CO¹³⁺ at a bond length of 0.3, lowest π state: a moment bootstrap for the energy, and which identities to add

An electron moves around two fixed nuclei on the z axis: A, of charge 8, at z = −0.15, and B, of charge 6, at z = 0.15. Its distances are a from A and b from B. E is the lowest level with angular momentum 1 about the z axis. In atomic units, without the constant Coulomb energy between A and B,
  H = −∇²/2 + V, with V = −8/a − 6/b.
A large variational calculation gives E ≈ −20.8657 (computed), and the continuum for this symmetry starts at 0. The task is to prove a lower bound without a basis set.

Use the prolate spheroidal coordinates λ = 10(a + b)/3 and μ = 10(a − b)/3, and let p = λ² − μ², so that λ ≥ 1, −1 ≤ μ ≤ 1 and V = 40μ/(3p) − 280λ/(3p). The lowest state is unique and has no nodes beyond those that its symmetry forces, so it is χ times a function of λ and μ, where χ = x + iy. As ∇²χ = 0, ∇²(χf) = χΔf, where Δf = ∇²f + 2∇χ·∇f/χ. Then
  |∇λ|² = 400(λ² − 1)/(9p), |∇μ|² = 400(1 − μ²)/(9p), ∇λ·∇μ = 0, Δλ = 1600λ/(9p), Δμ = −1600μ/(9p).

Let ψ be the lowest state, ⟨X⟩ the mean of X with weight |ψ|², and g = ∇ ln(ψ/χ). For any function f, ⟨f(H − E)⟩ = 0, which after integrating by parts reads
  ⟨f|g|²/2 + f(V − E) − Δf/4⟩ = 0.
For any vector field Y, integrating by parts gives
  ⟨Y·g + div Y/2⟩ = 0,
where div includes the weight |χ|², so that div(h∇v) = ∇h·∇v + hΔv. Here Y and ∇f must stay bounded near the charges, have no jumps, and grow at most like a power, so that no boundary term is left. The bootstrap keeps a few of these identities, forgets that they come from a wave function, and allows any probability distribution of the configuration and of g that satisfies them. The bound is the lowest energy of any allowed distribution. An identity that this distribution already satisfies can't improve it alone. One that it violates may not either, if other distributions tie with it. To prove a bound, add the identities with multipliers, so that f and Y become sums. Completing the square in g gives
  ⟨f(V − E) − Δf/4 + div Y/2 − |Y|²/(2f)⟩ ≤ 0, provided that f ≥ 0.
So if the function in these brackets is nowhere negative with E₀ in place of E, then (E − E₀)⟨f⟩ ≥ 0, and E ≥ E₀. “Proved” means that this was verified rigorously for all configurations by Bernstein subdivision. Proved bounds are rounded down, and the gaps and their percentages come from the bounds and E as printed. Limits are for ε → 0⁺, and a vanishing probability can still add to a mean that is large there. The distributions are rounded, so they meet even the kept identities only to within about 3% of their terms.

Each round scans a list of 21 simple identities for single additions, taking each f with its matching Y. It also looks for groups, by adding all the identities up to some degree and, if they gain, dropping the least useful in turn. It sets aside additions that gain too little, are numerically doubtful, or would bring more than 6 new identities or 17 in all. Of the rest it keeps the one with the largest estimate of ln(old gap/new gap)/(n + 1), even if another has a better bound. Here n is the number of identities added, and the gap is to the computed E. Any other additions shown are picked afterwards, and only if their bounds are worse and don't nearly tie. The tests on the distributions also come afterwards, and play no part in the choice.

Start with (1) and (2):
  (1) f = 1: ⟨|g|²⟩/2 + 40⟨μ/p⟩/3 − 280⟨λ/p⟩/3 − E = 0.
  (2) Y = ∇λ: ⟨∇λ·g⟩ + 800⟨λ/p⟩/9 = 0.
With f = 1 and Y = 1.2∇λ, E ≥ −32 is proved, which leaves a gap of 11 to the computed E.
The allowed distribution with the lowest energy is about this one (computed), which no wave function has:
  probability 1 at λ = 1/ε + 1, μ = 0 (far away, in the midplane), with g = −1.2∇λ
  probability 1.2ε at λ = 1, μ = ε − 1 (at A), with g = −1.2∇λ

Round 1. Some of the candidate identities, tested on this distribution with E = −32:
  (3) f = λ: ⟨λ|g|²⟩/2 − 400⟨λ/p⟩/9 − 280⟨λ²/p⟩/3 + 40⟨λμ/p⟩/3 − E⟨λ⟩ = 0.
    Here the left side tends to +∞.
  (4) Y = λ∇λ: ⟨λ∇λ·g⟩ + 1000⟨λ²/p⟩/9 − 200⟨1/p⟩/9 = 0.
    Here the left side tends to −∞.
  (5) Y = ∇μ: ⟨∇μ·g⟩ − 800⟨μ/p⟩/9 = 0.
    Here the left side is 0 + 53.3 ≈ 53.3.
  (6) Y = μ∇μ: ⟨μ∇μ·g⟩ + 200⟨1/p⟩/9 − 1000⟨μ²/p⟩/9 = 0.
    Here the left side is 0 + 13.3 − 66.7 ≈ −53.4.
  (7) f = λ²: ⟨λ²|g|²⟩/2 + 200⟨1/p⟩/9 − 1000⟨λ²/p⟩/9 − 280⟨λ³/p⟩/3 + 40⟨λ²μ/p⟩/3 − E⟨λ²⟩ = 0.
    Here the left side tends to +∞.
  (8) Y = λ²∇λ: ⟨λ²∇λ·g⟩ + 400⟨λ³/p⟩/3 − 400⟨λ/p⟩/9 = 0.
    Here the left side tends to −∞.
Adding identities to those kept so far would give (computed):
  (3) and (4): E ≥ −28.3
  (5) and (6): E ≥ −21.2
  (6): E ≥ −22.1
  (5): E ≥ −24.5
  (7) and (8): E ≥ −28.4
Keep (5) and (6). With f = 1 and Y = 0.93∇λ + (0.16 − 0.193μ)∇μ, E ≥ −21.22 is proved, which leaves a gap of 0.35.

Round 2. Adding identities to those kept so far would give (computed):
  (7) and (8): no gain (meaning under about 1% of what is left to gain)
  (3) and (4): E ≥ −21.16
  (4) and (7): E ≥ −20.95
Keep (4) and (7). Leaving one of them out would give, for example (computed):
  (7) alone: no gain
With f = 1 + 0.0034λ² and Y = (0.8613 + 0.034λ)∇λ + (0.164 − 0.195μ)∇μ, E ≥ −20.951 is proved, which leaves a gap of 0.085.
The allowed distribution with the lowest energy is about this one (computed), which no wave function has:
  probability 0.515 at λ = 2.01, μ = −0.21 (0.27 from A), with g = −0.917∇λ − 0.2∇μ
  probability 0.41 at λ = 4.37, μ = −0.58 (0.57 from A), with g = −0.948∇λ − 0.26∇μ
  probability 0.075 at λ = 2, μ = 1 (on the axis, 0.15 from B), with g = −0.917∇λ + 0.031∇μ

Round 3. Some of the candidate identities, tested on this distribution with E = −20.951:
  (9) f = μ: ⟨μ|g|²⟩/2 + 400⟨μ/p⟩/9 − 280⟨λμ/p⟩/3 + 40⟨μ²/p⟩/3 − E⟨μ⟩ = 0.
    Here the left side is −4.75 − 0.66 + 5.58 + 0.51 − 5.68 ≈ −5.00.
  (10) Y = μ∇λ: ⟨μ∇λ·g⟩ + 800⟨λμ/p⟩/9 = 0.
    Here the left side is 9.96 − 5.31 ≈ 4.65.
  (3) as above.
    Here the left side is 52.4 − 18.0 − 96.9 − 0.8 + 62.4 ≈ −0.9.
  (11) Y = λμ∇μ: ⟨λμ∇μ·g⟩ + 200⟨λ/p⟩/9 − 1000⟨λμ²/p⟩/9 = 0.
    Here the left side is 0.9 + 9.0 − 10.4 ≈ −0.5.
  (12) Y = λ∇μ: ⟨λ∇μ·g⟩ − 800⟨λμ/p⟩/9 = 0.
    Here the left side is −2.93 + 5.31 ≈ 2.38.
  (13) Y = μ²∇λ: ⟨μ²∇λ·g⟩ + 800⟨λμ²/p⟩/9 = 0.
    Here the left side is −9.37 + 8.32 ≈ −1.05.
Adding identities to those kept so far would give (computed):
  (3), (9) and (10): E ≥ −20.925
  (11): no gain
  (12): no gain
  (13): no gain
Keep (3), (9) and (10). Leaving one of them out would give, for example (computed):
  (9) and (10) alone: E ≥ −20.931
  (3) and (9) alone: E ≥ −20.947
With f = 1 − 0.02λ − 0.054μ + 0.0037λ² and Y = (0.8493 + 0.017λ − 0.05μ)∇λ + (0.1288 − 0.19μ)∇μ, E ≥ −20.927 is proved, which leaves a gap of 0.061.
The allowed distribution with the lowest energy is about this one (computed), which no wave function has:
  probability 0.33 at λ = 2.02, μ = −0.43 (0.24 from A), with g = −0.907∇λ − 0.21∇μ
  probability 0.25 at λ = 4.24, μ = −0.55 (0.55 from A), with g = −0.938∇λ − 0.23∇μ
  probability 0.22 at λ = 1.96, μ = 0.47 (0.22 from B), with g = −0.905∇λ − 0.042∇μ
  probability 0.2 at λ = 4.33, μ = 0.59 (0.56 from B), with g = −0.94∇λ − 0.018∇μ

Round 4. Some of the candidate identities, tested on this distribution with E = −20.927:
  (12) as above.
    Here the left side is −1.93 + 2.03 ≈ 0.10.
  (8) as above.
    Here the left side is −401 + 416 − 18 ≈ −3.
  (14) f = λ³: ⟨λ³|g|²⟩/2 + 200⟨λ/p⟩/3 − 200⟨λ³/p⟩ − 280⟨λ⁴/p⟩/3 + 40⟨λ³μ/p⟩/3 − E⟨λ³⟩ = 0.
    Here the left side is 730 + 26 − 623 − 999 − 2 + 830 ≈ −38.
  (11) as above.
    Here the left side is 0.7 + 8.8 − 10.3 ≈ −0.8.
  (15) Y = λ³∇λ: ⟨λ³∇λ·g⟩ + 1400⟨λ⁴/p⟩/9 − 200⟨λ²/p⟩/3 = 0.
    Here the left side is −1560 + 1660 − 70 ≈ 30.
Adding identities to those kept so far would give (computed):
  (12): no gain
  (11): E ≥ −20.924
  (8), (14) and (15): E ≥ −20.909
  (8): E ≥ −20.924
Keep (8), (14) and (15). Leaving one of them out would give, for example (computed):
  (8) and (14) alone: E ≥ −20.924
  (14) and (15) alone: no gain
With f = 1 + 0.29λ − 0.054μ − 0.0924λ² + 0.00928λ³ and Y = (0.9691 + 0.2306λ − 0.05μ − 0.08λ² + 0.009λ³)∇λ + (0.1786 − 0.25μ)∇μ, E ≥ −20.912 is proved, which leaves a gap of 0.046.
One more round was tried, but did not end in a better proved bound.

With 12 identities, the gap is 0.42% of the first one, and 0.22% of the binding energy.